Lehmann's bounds on three ¹Σg⁺ levels of Li₂H₂⁶⁺ (line with spacings R, 2R/3 and R, R = 1.25 bohr)

Two electrons move in the continuum around fixed nuclei: Li(1), H(1), H(2) and Li(2) lie on a line in that order, with spacings R, 2R/3 and R, where R = 1.25. In atomic units Ĥ = h₁ + h₂ + 1/r₁₂, with h = −∇²/2 − 3/r_Li(1) − 1/r_H(1) − 1/r_H(2) − 3/r_Li(2). Energies omit the nuclear repulsion, 1/0.8333 + 2·3/1.25 + 2·3/2.0833 + 9/3.3333 ≈ 11.580. The point group is D∞h, of whose rotations about the z axis only multiples of 45° are used to sort the states. In the sector ¹Σg⁺ (totally symmetric), the levels are E₀ ≤ E₁ ≤ …, with each multiplet counted once. Enclose the lowest few together.

Energy bounds are rounded outwards (lower ones and ρ down, upper ones up), and certified gaps are rounded up. Heights above E₀ and their percentages come from the printed bounds.

The states of h below −1.62 are counted by the eigenvalues above 1 of its Birman–Schwinger kernel. Expanding that in 2024 Sturmians, with a bound on the rest, shows that eigenvalue number 25 is at most 0.974, so there are only 24: 6×σg + 4×σu + 3×πu + 2×πg + δg + δu. Gaussian orbitals |i⟩ approximate those, and 2×σu + 2×πu + πg + 2×σg more allow for correlation. Bounds on their residuals prove h ≥ Σ eᵢ|i⟩⟨i| − 1.62(1 − P), where P projects on all 34. These are the main ones used below, with their radius about the centre of charge, their mean inverse distance from each kind of centre (which shows where they sit) and their e:

orbital | √⟨r²⟩ | ⟨1/r_Li(1)⟩ | ⟨1/r_H(1)⟩ | e
1σg | 1.68 | 1.59 | 0.71 | −6.746
1σu | 1.70 | 1.64 | 0.67 | −6.716
2σg | 1.04 | 0.73 | 1.43 | −4.862
2σu | 1.5 | 0.79 | 1.05 | −3.373
3σg | 2.3 | 0.51 | 0.56 | −2.790
3σu | 2.7 | 0.57 | 0.43 | −2.611

Without repulsion a configuration has its bare energy, the sum of its e. A state with an electron outside P is only known to lie above −6.746 − 1.62 = −8.366, a ceiling on every bound from these orbitals. Bazley's projection restores part of the repulsion: by Cauchy–Schwarz, 1/r₁₂ is at least the operator that is (Q r₁₂ Q)⁻¹ on a set Q of configurations and 0 elsewhere, so that replacement lowers every level.

Alone in Q, a configuration is lifted by 1/⟨r₁₂⟩, which is less than its true ⟨1/r₁₂⟩, while the others stay at their bare energies. The lowest few are:

sector | configuration | bare | ⟨r₁₂⟩ | bare + 1/⟨r₁₂⟩ | ⟨1/r₁₂⟩
¹Σg⁺ | (1σg)² | −6.746 − 6.746 = −13.492 | 1.984 | −12.99 | 1.05
¹Σg⁺ | (1σu)² | −6.716 − 6.716 = −13.432 | 2.002 | −12.93 | 1.08
¹Σg⁺ | 1σg 2σg | −6.746 − 4.862 = −11.608 | 1.788 | −11.05 | 0.772
¹Σg⁺ | 1σu 2σu | −6.716 − 3.373 = −10.089 | 1.958 | −9.58 | 0.807
¹Σg⁺ | (2σg)² | −4.862 − 4.862 = −9.724 | 1.313 | −8.96 | 1.04
¹Σg⁺ | 1σg 3σg | −6.746 − 2.790 = −9.536 | 2.652 | −9.16 | 0.507
¹Σg⁺ | 1σu 3σu | −6.716 − 2.611 = −9.327 | 2.853 | −8.98 | 0.545

That projection supplies a ρ ≤ Eₙ. Take the lowest n Ritz functions ψ of K correlated Gaussians, with upper bounds λ and residuals r = (Ĥ − λ)ψ. If their matrix of (Ĥ − x)(Ĥ − ρ) has k negative eigenvalues, then at least k levels lie between x and ρ, so Eₙ₋ₖ > x. That is Lehmann's bound. Even with half its kinetic energy, h is certified to stay above −14. So with T the electrons' kinetic energy and any s > 0, Ĥ + c ≥ (T + s)/2 for c = 28 + s/2. Dividing the product by Ĥ + c gives a weighted bound, in which (ρ + c)μ takes the place of ‖r‖² when x is near λ, for a certified μ ≥ 2⟨r|(T + s)⁻¹|r⟩. For comparison, "one by one" estimates the gap from applying that to single functions from the top down, each taking as its ρ the better of the result for the level above and Bazley's bound on it.

¹Σg⁺ has 8·9/2 (σg⊗σg) + 6·7/2 (σu⊗σu) + 5·6/2 (πu⊗πu) + 3·4/2 (πg⊗πg) + 1·2/2 (δg⊗δg) + 1·2/2 (δu⊗δu) = 80 configurations. With Q made from the lowest orbitals:

orbitals | size of Q | E₀ ≥ | E₁ ≥ | E₂ ≥ | E₃ ≥
1 | 1 | −13.432 | −12.988 | −11.608 | −10.089
2 | 2 | −13.153 | −12.145 | −11.608 | −10.089
3 | 4 | −13.149 | −12.123 | −10.989 | −10.089
5 | 5 | −13.149 | −12.121 | −10.988 | −10.089
8 | 8 | −13.148 | −12.106 | −10.945 | −9.536
11 | 18 | −13.147 | −12.077 | −10.938 | −9.466
19 | 25 | −13.147 | −12.074 | −10.937 | −9.466
24 | 42 | −13.146 | −12.066 | −10.931 | −9.428
29 | 54 | −13.146 | −12.039 | −10.928 | −9.426
34 | 80 | −13.145 | −11.970 | −10.910 | −9.384

Take n = 3, ρ = −9.384, s = 10 and c = 33. In brackets is each Ritz value's gap to its weighted lower bound, with both rounded outwards:

K | λ₀ | λ₁ | λ₂ | seconds
12 | −13.075 (0.802) | −11.762 (1.313) | −10.774 (1.670) | 0.7
24 | −13.133 (0.114) | −11.820 (0.325) | −10.839 (0.602) | 1.4
48 | −13.1406 (0.0177) | −11.834 (0.045) | −10.856 (0.102) | 4.2
96 | −13.1417 (0.0022) | −11.8360 (0.0050) | −10.859 (0.011) | 13
192 | −13.14183 (0.00015) | −11.83626 (0.00046) | −10.8597 (0.0012) | 49
384 | −13.141847 (0.000026) | −11.836285 (0.000045) | −10.85978 (0.00013) | 190

At K = 384, the certified gaps compare with the estimates from the matrix's diagonal alone:

level | ‖r‖²/(ρ − λ) | unweighted gap | μ(ρ + c)/(ρ − λ) | weighted gap | one by one
E₀ | 0.556/3.757847 ≈ 0.15 | 0.15 | 4.05×10⁻⁶·23.616/3.757847 ≈ 2.5×10⁻⁵ | 0.000026 | 6.6×10⁻⁵
E₁ | 0.419/2.452285 ≈ 0.17 | 0.18 | 4.64×10⁻⁶·23.616/2.452285 ≈ 4.5×10⁻⁵ | 0.000045 | 0.00011
E₂ | 0.380/1.47578 ≈ 0.26 | 0.26 | 7.56×10⁻⁶·23.616/1.47578 ≈ 0.00012 | 0.00013 | 0.00012

level | leading configurations (uncertified) | best enclosure | height above E₀
E₀ | (1σg)² 52%, (1σu)² 47% | [−13.141873, −13.141847] | —
E₁ | (1σu)² 47%, (1σg)² 43% | [−11.836330, −11.836285] | [1.305517, 1.305588] (±0.0027%)
E₂ | 1σg 2σg 88% | [−10.85991, −10.85978] | [2.281937, 2.282093] (±0.0034%)